A three-state model of the spin population of C2 in the pentadienyl radical, bounded by hand

The pentadienyl radical, C₅H₇, is the planar all-trans zigzag CH₂–CH–CH–CH–CH₂, numbered 1 to 5 in that order. Its chain bonds lie in the yz plane at ±30° to +y, with the even atoms towards +z, and all its angles are 120°. Its bonds, and their symmetric copies, are C1–C2 = 1.37, C2–C3 = 1.42 and C–H = 1.09 Å. Take the Coulomb Hamiltonian Ĥ of 5 π electrons (32 more are frozen) in 5 orbitals: π₁² π₂² π₃¹ of Hartree–Fock (ROHF) in cc-pVDZ, and the 2 virtual π combinations closest to the STO-3G space. A is the spin population of C2, n↑ − n↓ on that atom for the largest S_z, averaged over its C₂v images. Atomic orbitals are the valence STO-3G functions, projected on the active orbitals and Löwdin-orthogonalized.

Keep only the ROHF determinant Φ and the normalized parts π₂ → π₄ of ĤΦ and π₁ → π₅ of AΦ. In that order, rounding defines a finite model. With rows separated by semicolons, the energy above Φ's, in 0.01 Eh, is
H = [0, 6, 8; 6, 43, −12; 8, −12, 65],
and A = 0.0003 + 0.01B, with
B = [0, 20, 20; 20, 33, 0; 20, 0, 33].
Enclose ⟨B⟩ in the lowest eigenvector ψ of H, whose eigenvalue is E₀. Bounds are rounded outwards.

The bounds on s² and 2sΔ, and the second proof's energy U, are rounded up before they are used. Widths and the percentage come from the printed numbers.

Without its first row and column, H has Gershgorin discs that start at 43 − 12 = 31 and 65 − 12 = 53. By interlacing, its second eigenvalue is at least β = 31. The discs of B give −40 ≤ B ≤ 53. A trial vector with mean energy U and variance σ² is within an angle of ψ whose sine s obeys s² ≤ σ²/(σ² + (β − U)²). If B has mean b and variance Δ² in it, splitting ψ along and across it gives b − 2sΔ − s²(b + 40) ≤ ⟨B⟩ ≤ b + 2sΔ + s²(53 − b).

Φ itself has U = b = 0, σ² = 6² + 8² = 100 and Δ² = 20² + 20² = 800. So s² ≤ 100/(100 + 31²) ≈ 0.0943, 2sΔ ≤ 17.4, and ⟨B⟩ lies in [−22, 23].

First-order perturbation theory gives (1, −6/43, −8/65), and 20 times that rounds to v = (20, −3, −2). Then v·v = 413, Hv = (−34, 15, 66) and Bv = (−100, 301, 334), so U = −857/413 ≈ −2.07506, σ² = 5737/413 − U² ≈ 9.5852, b = −3571/413 ≈ −8.646 and Δ² = 212157/413 − b² ≈ 438.9. So s² ≤ 9.5852/(9.5852 + 33.075²) ≈ 0.00869, 2sΔ ≤ 3.91, and ⟨B⟩ lies in [−12.9, −4.2].

Correcting each entry but the first by its residual over H_ii − U gives (20, −3 − 8.8/45.1, −2 − 61.8/67.1), and 5 times that rounds to v = (100, −16, −15). Then v·v = 10481, Hv = (−216, 92, 17) and Bv = (−620, 1472, 1505), so U = −23327/10481 ≈ −2.225646, σ² = 55409/10481 − U² ≈ 0.33311, b = −108127/10481 ≈ −10.316 and Δ² = 4816209/10481 − b² ≈ 353.1. So s² ≤ 0.33311/(0.33311 + 33.226²) ≈ 0.000302, 2sΔ ≤ 0.654, and ⟨B⟩ lies in [−11.0, −9.6].

Correcting each entry but the first by its residual over H_ii − U gives (100, −16 − 56.4/45.2, −15 + 16.4/67.2), and 5 times that rounds to v = (500, −86, −74). Then v·v = 262872, Hv = (−1108, 190, 222) and Bv = (−3200, 7162, 7558), so U = −586768/262872 ≈ −2.2321434, σ² = 1313048/262872 − U² ≈ 0.012545, b = −2775224/262872 ≈ −10.557 and Δ² = 118657608/262872 − b² ≈ 339.9. So s² ≤ 0.012545/(0.012545 + 33.232²) ≈ 1.14×10⁻⁵, 2sΔ ≤ 0.125, and ⟨B⟩ lies in [−10.69, −10.43].

A second proof needs no gap. If H + λB − L is positive, its mean in ψ gives λ⟨B⟩ ≥ L − E₀ ≥ L − U, with U = −2.23214 from the last v. Each L is just under the lowest eigenvalue of H + λB, found numerically, at the best of 12 round λ of each sign. For λ = 0.005 and L = −2.28558 that matrix is [2.28558, 6.1, 8.1; 6.1, 45.45058, −12; 8.1, −12, 67.45058]. Eliminating from the last row up, exactly but shown rounded, leaves [1.312868, 7.541055; 7.541055, 43.315684], and finally 1.312868 − 7.541055²/43.315684 ≈ 6×10⁻⁶. All pivots are positive, so ⟨B⟩ ≥ (−2.28558 + 2.23214)/0.005 = −10.688.

For λ = −0.005 and L = −2.17947 that matrix is [2.17947, 5.9, 7.9; 5.9, 45.01447, −12; 7.9, −12, 67.01447]. Eliminating from the last row up, exactly but shown rounded, leaves [1.248179, 7.31462; 7.31462, 42.86568], and finally 1.248179 − 7.31462²/42.86568 ≈ 8×10⁻⁶. All pivots are positive, so ⟨B⟩ ≤ (−2.17947 + 2.23214)/(−0.005) = −10.534.

The second proof's interval is 1.7 times narrower than the first proof's best. Together they put ⟨B⟩ in [−10.688, −10.534], and this model's ⟨A⟩ in [−0.10658, −0.10504]. Diagonalization (uncertified) gives E₀ = −2.23233, a second eigenvalue of 39.6 against β = 31, and ⟨B⟩ = −10.611, of whose size the width is 1.5%. With all ²B₁ states of these orbitals, ⟨A⟩ would be −0.133; the bounds cover neither the truncation nor the rounding.